Blume–Capel model on the oblique lattice, with J₁, J₂, J₃, J₄, J₅′ and D

The infinite oblique lattice consists of the integer points (x, y), with metric R² = 3x² + 2xy + 4y². Each site has a spin S = 0 or ±1, and H = Σ J SᵢSⱼ + Σ D Sᵢ², counting each pair once, with couplings labelled by symmetry class.

class | R² | example | pairs per site
1 | 3 | (0,0) to (1,0) | 1
2 | 4 | (0,0) to (0,1) | 1
3 | 5 | (1,0) to (0,1) | 1
4 | 9 | (0,0) to (1,1) | 1
5′ | 12 | (0,0) to (2,0), a site at its midpoint | 1

Bound the ground-state energy per site, E₀, for (J₁, J₂, J₃, J₄, J₅′, D) = (−20, 17, −16, 22, 2, 29), (10, 9, 7, −2, 6, 12), (−8, 5, 7, −3, 4, 10) and (6, 6, −5, −1, 6, 10).

With spatial averages Q = ⟨S²⟩ and C = ⟨SᵢSⱼ⟩, the energy per site is E = J₁C₁ + J₂C₂ + J₃C₃ + J₄C₄ + J₅′C₅′ + DQ. An inequality that holds in every state of a small cluster can be averaged over all the cluster's symmetry images. That makes it a linear constraint on these moments in any configuration, periodic or not. Below, a, b, c, … are the values on a cluster's sites, in order, and brackets give the classes of their pairs. Each step adds a constraint that the last optimum violates, and minimizes E again. The steps were picked from a wider search, with the final certificate known.

For (−20, 17, −16, 22, 2, 29), E = 29Q − 20C₁ + 17C₂ − 16C₃ + 22C₄ + 2C₅′. Term by term, E ≥ −77 at the moments (Q, C₁, C₂, C₃, C₄, C₅′) = (0, 1, −1, 1, −1, −1).
On the pair a (0,0), b (1,0) [in class 1], the integer N = a−b has ⟨N⟩ = 0 and ⟨N²⟩ = 2Q − 2C₁, so N(N−1) ≥ 0 gives L₁ = Q − C₁ ≥ 0. It was −1 at the last optimum; now linear programming gives E ≥ −57 at (0, 0, −1, 1, −1, −1).
On (1,0), (0,1) [in class 3], (b−a)(b−a−1) ≥ 0 gives L₂ = Q − C₃ ≥ 0. It was −1; now E ≥ −48 at (1, 1, −1, 1, −1, −1).
On the triangle a (0,0), b (1,0), c (0,1) [ab in class 1; ac in 2; bc in 3], a² + c² − ab + 2ac − bc ≥ 0 in all 3³ states, so L₃ = 2Q − C₁ + 2C₂ − C₃ ≥ 0. It was −2; now E ≥ −31 at (1, 1, 0, 1, −1, −1).
On (0,0), (1,0), (2,0) [ab, bc in 1; ac in 5′], −ab + ac − bc ≥ −1 in all 3³ states, so L₄ = 1 − 2C₁ + C₅′ ≥ 0. It was −2; now E ≥ −27 at (1, 1, 0, 1, −1, 1).
On (0,0), (2,0), (1,1) [bc in 3; ac in 4; ab in 5′], a² + c² − ab + 2ac − bc ≥ 0 in all 3³ states, so L₅ = 2Q − C₃ + 2C₄ − C₅′ ≥ 0. It was −2; now E ≥ −39/2 at (1, 0, −1/2, 1, −1, −1).
On the sites of L₃, −ab + ac − bc ≥ −1 in all 3³ states, so L₆ = 1 − C₁ + C₂ − C₃ ≥ 0. It was −1/2; now E ≥ −75/4 at (3/4, 0, −1/2, 1/2, −1, −1).
On (0,0), (1,1) [in class 4], a² + b² + 2ab ≥ 0 in all 3² states, so L₇ = Q + C₄ ≥ 0. It was −1/4; now E ≥ −14 at (3/5, 1/5, −1/5, 3/5, −3/5, −3/5).
On the sites of L₄, a² + c² − ab + 2ac − bc ≥ 0 in all 3³ states, so L₈ = Q − C₁ + C₅′ ≥ 0. It was −1/5; now E ≥ −41/3 at (2/3, 1/3, −1/3, 1/3, −2/3, −1/3).
The certificate is E + 41/3 = (8/3)L₃ + 2L₄ + (5/3)L₅ + (35/3)L₆ + (56/3)L₇ + (5/3)L₈, in which no term is negative. From above, a search of periodic cells suggests S = −1 where x + 2y ≡ 0, 1 mod 6; S = +1 for 3, 4; otherwise S = 0 (6-site cell). Per cell SᵢSⱼ sums to 2 over 6, −2 over 6, 2 over 6, −4 over 6 and −2 over 6 pairs, which matches the optimum, so E₀ = −41/3.
Relative to the ordering energy (a uniformly random configuration’s energy minus this one’s), 58/3 + 41/3 = 33, the gap went 192%, 131%, 104%, 53%, 40%, 18%, 15%, 1.0%, 0, and dropping one constraint reopens it to 10% (L₃), 2.0% (L₄), 2.5% (L₅), 18% (L₆), 11% (L₇) or 1.0% (L₈). For general couplings the multipliers are (J₂ + 2J₃ + D − J₁ − J₄ − 2J₅′)/3 on L₃, J₃ − J₁ − J₅′ on L₄, (D − J₁ − 2J₂ − J₃ − J₄ − 2J₅′)/3 on L₅, (2J₁ + J₂ − 4J₃ + 2J₄ + 4J₅′ − 2D)/3 on L₆, (2J₁ + 4J₂ + 2J₃ + 5J₄ + 4J₅′ − 2D)/3 on L₇ and (2J₁ − 2J₂ − 4J₃ − J₄ + 4J₅′ + D)/3 on L₈. Varying J₅′ alone, the proof holds for 3/4 ≤ J₅′ ≤ 4. Below 3/4 the structure is beaten by S = −1 where y ≡ 0 mod 2; otherwise S = +1 (2-site cell), with moments (1, 1, −1, −1, −1, 1).

For (10, 9, 7, −2, 6, 12), E = 12Q + 10C₁ + 9C₂ + 7C₃ − 2C₄ + 6C₅′. With L₁ to L₈, E ≥ −34 at (0, −1, −1, −1, 1, −1).
On the sites of L₇, (a−b)(a−b−1) ≥ 0 gives L₉ = Q − C₄ ≥ 0. It was −1; now E ≥ −32 at (0, −1, −1, −1, 0, −1).
On (0,0), (0,1) [in class 2], a² + b² + 2ab ≥ 0 in all 3² states, so L₁₀ = Q + C₂ ≥ 0. It was −1; now E ≥ −23 at (0, −1, 0, −1, 0, −1).
On (0,0), (2,0) [in class 5′], a² + b² + 2ab ≥ 0 in all 3² states, so L₁₁ = Q + C₅′ ≥ 0. It was −1; now E ≥ −22 at (1, −1, −1, −1, 1, −1).
On the sites of L₃, ab + ac + bc ≥ −1 in all 3³ states, so L₁₂ = 1 + C₁ + C₂ + C₃ ≥ 0. It was −2; now E ≥ −10 at (0, −1, 0, 0, 0, 0).
On the sites of L₄, a² + c² + ab + 2ac + bc ≥ 0 in all 3³ states, so L₁₃ = Q + C₁ + C₅′ ≥ 0. It was −1; now E ≥ −7 at (0, 0, 0, −1, 0, 0).
On the sites of L₃, a² + c² + ab + 2ac + bc ≥ 0 in all 3³ states, so L₁₄ = 2Q + C₁ + 2C₂ + C₃ ≥ 0. It was −1; now E ≥ −5 at (1/2, 0, 0, −1, 1/2, −1/2).
On the sites of L₃, b² + c² + ab + ac + 2bc ≥ 0 in all 3³ states, so L₁₅ = 2Q + C₁ + C₂ + 2C₃ ≥ 0. It was −1, but (3/4, 0, −1/2, −1/2, 3/4, −3/4) still reaches −5.
On (0,0), (1,0), (1,1) [ab in 1; bc in 2; ac in 4], a² + c² − ab − 2ac + bc ≥ 0 in all 3³ states, so L₁₆ = 2Q − C₁ + C₂ − 2C₄ ≥ 0. It was −1/2; now E ≥ −9/2 at (3/4, 0, −1/2, −1/2, 1/2, −3/4).
The certificate is E + 9/2 = (3/4)L₈ + (9/2)L₁₂ + (21/4)L₁₃ + (3/2)L₁₄ + (1/2)L₁₅ + L₁₆. Take S = 0 where 2x + y ≡ 0, 4 mod 8; S = −1 for 1, 3, 6; otherwise S = +1 (8-site cell). Per cell SᵢSⱼ sums to 0 over 8, −4 over 8, −4 over 8, 4 over 8 and −6 over 8 pairs, which matches the optimum, so E₀ = −9/2.
Relative to the ordering energy, 8 + 9/2 = 25/2, the gap went 236%, 220%, 148%, 140%, 44%, 20%, 4.0%, 4.0%, 0, and dropping one constraint reopens it to 12% (L₁₂), 28% (L₁₃), 4.0% (L₁₄), 4.0% (L₁₅) or 4.0% (L₁₆). Dropping just L₈ costs nothing. The simpler choice of S = −1 where x + 2y ≡ 0, 1 mod 4; otherwise S = +1 (4-site cell) has moments (1, 0, −1, 0, 0, −1), so the certificate's nonzero terms are L₁₅ = 1 and L₁₆ = 1, and it lies (1/2)·1 + 1 = 3/2 above the lower bound.

For (−8, 5, 7, −3, 4, 10), E = 10Q − 8C₁ + 5C₂ + 7C₃ − 3C₄ + 4C₅′. With L₁ to L₁₆, E ≥ −6 at (1, 1, −1, −1, 0, 1).
On the sites of L₁₆, a² + b² − 2ab − ac + bc ≥ 0 in all 3³ states, so L₁₇ = 2Q − 2C₁ + C₂ − C₄ ≥ 0. It was −1; now E ≥ −5 at (1/2, 1/2, 1/2, −1, 1/2, 0).
On the sites of L₂, a² + b² + 2ab ≥ 0 in all 3² states, so L₁₈ = Q + C₃ ≥ 0. It was −1/2, but (1, 1/2, −1/2, −1, 1/2, 0) still reaches −5.
On the sites of L₁₆, −ab − ac + bc ≥ −1 in all 3³ states, so L₁₉ = 1 − C₁ + C₂ − C₄ ≥ 0. It was −1/2; now E ≥ −14/3 at (2/3, 1/3, −1/3, −2/3, 1/3, −1/3).
The certificate is E + 14/3 = (7/3)L₄ + (5/3)L₈ + 2L₁₅ + (2/3)L₁₇ + 3L₁₈ + (7/3)L₁₉. Take S = −1 where x − 2y ≡ 0, 1 mod 6; S = +1 for 3, 4; otherwise S = 0 (6-site cell). Per cell SᵢSⱼ sums to 2 over 6, −2 over 6, −4 over 6, 2 over 6 and −2 over 6 pairs, which matches the optimum, so E₀ = −14/3.
Relative to the ordering energy, 20/3 + 14/3 = 34/3, the gap went 12%, 2.9%, 2.9%, 0, and dropping one constraint reopens it to 21% (L₄), 2.9% (L₁₅), 2.9% (L₁₇), 2.9% (L₁₈) or 2.9% (L₁₉). Dropping just L₈ costs nothing. For general couplings the multipliers are (2J₂ + J₃ + 4J₄ − 2J₁ − J₅′ − D)/3 on L₄, (2J₁ − 2J₂ − J₃ − 4J₄ + 4J₅′ + D)/3 on L₈, J₂ + J₄ on L₁₅, (J₂ + 2J₄ + D − J₁ − J₃ − 2J₅′)/3 on L₁₇, J₃ − 2J₂ − 2J₄ on L₁₈ and (J₁ − J₂ + J₃ − 5J₄ + 2J₅′ − D)/3 on L₁₉. Varying J₄ alone, the proof holds for −4 ≤ J₄ ≤ −7/4. Below −4 the structure is beaten by S = −1 where x − y ≡ 0, 1 mod 4; otherwise S = +1 (4-site cell), with moments (1, 0, 0, −1, 1, −1). Above −7/4 it is beaten by S = −1 where y ≡ 0 mod 2; otherwise S = +1 (2-site cell), with moments (1, 1, −1, −1, −1, 1).

For (6, 6, −5, −1, 6, 10), E = 10Q + 6C₁ + 6C₂ − 5C₃ − C₄ + 6C₅′. With L₁ to L₁₉, E ≥ −8 at (1, −1, −1, 1, 1, 0).
On the sites of L₅, b² + c² + ab − ac − 2bc ≥ 0 in all 3³ states, so L₂₀ = 2Q − 2C₃ − C₄ + C₅′ ≥ 0. It was −1; now E ≥ −7 at (1, −1, −1, 1, 0, 0).
On the sites of L₁₆, b² + c² + ab + ac + 2bc ≥ 0 in all 3³ states, so L₂₁ = 2Q + C₁ + 2C₂ + C₄ ≥ 0. It was −1; now E ≥ −5 at (1, −1/2, −1, 1/2, 1/2, −1/2).
On the sites of L₄, ab + ac + bc ≥ −1 in all 3³ states, so L₂₂ = 1 + 2C₁ + C₅′ ≥ 0. It was −1/2; now E ≥ −10/3 at (2/3, −1/3, −2/3, 1/3, 1/3, −1/3).
The certificate is E + 10/3 = (7/3)L₃ + (2/3)L₁₀ + (4/3)L₁₃ + (4/3)L₂₀ + (1/3)L₂₁ + (10/3)L₂₂. Take S = −1 where 2x + 3y ≡ 0, 1 mod 6; S = +1 for 3, 4; otherwise S = 0 (6-site cell). Per cell SᵢSⱼ sums to −2 over 6, −4 over 6, 2 over 6, 2 over 6 and −2 over 6 pairs, which matches the optimum, so E₀ = −10/3.
Relative to the ordering energy, 20/3 + 10/3 = 10, the gap went 47%, 37%, 17%, 0, and dropping one constraint reopens it to 4.7% (L₃), 2.7% (L₁₃), 10% (L₂₀), 1.7% (L₂₁) or 17% (L₂₂). Dropping just L₁₀ costs nothing. As C₃ = 1/3 − (1/3)L₃ + (4/3)L₁₀ + (2/3)L₁₃ − (1/3)L₂₀ − (1/3)L₂₁ − (1/3)L₂₂, any configuration within ε of E₀ has 1/3 − ε ≤ C₃ ≤ 1/3 + 2ε.

The searches whose results were kept took 0.3 s.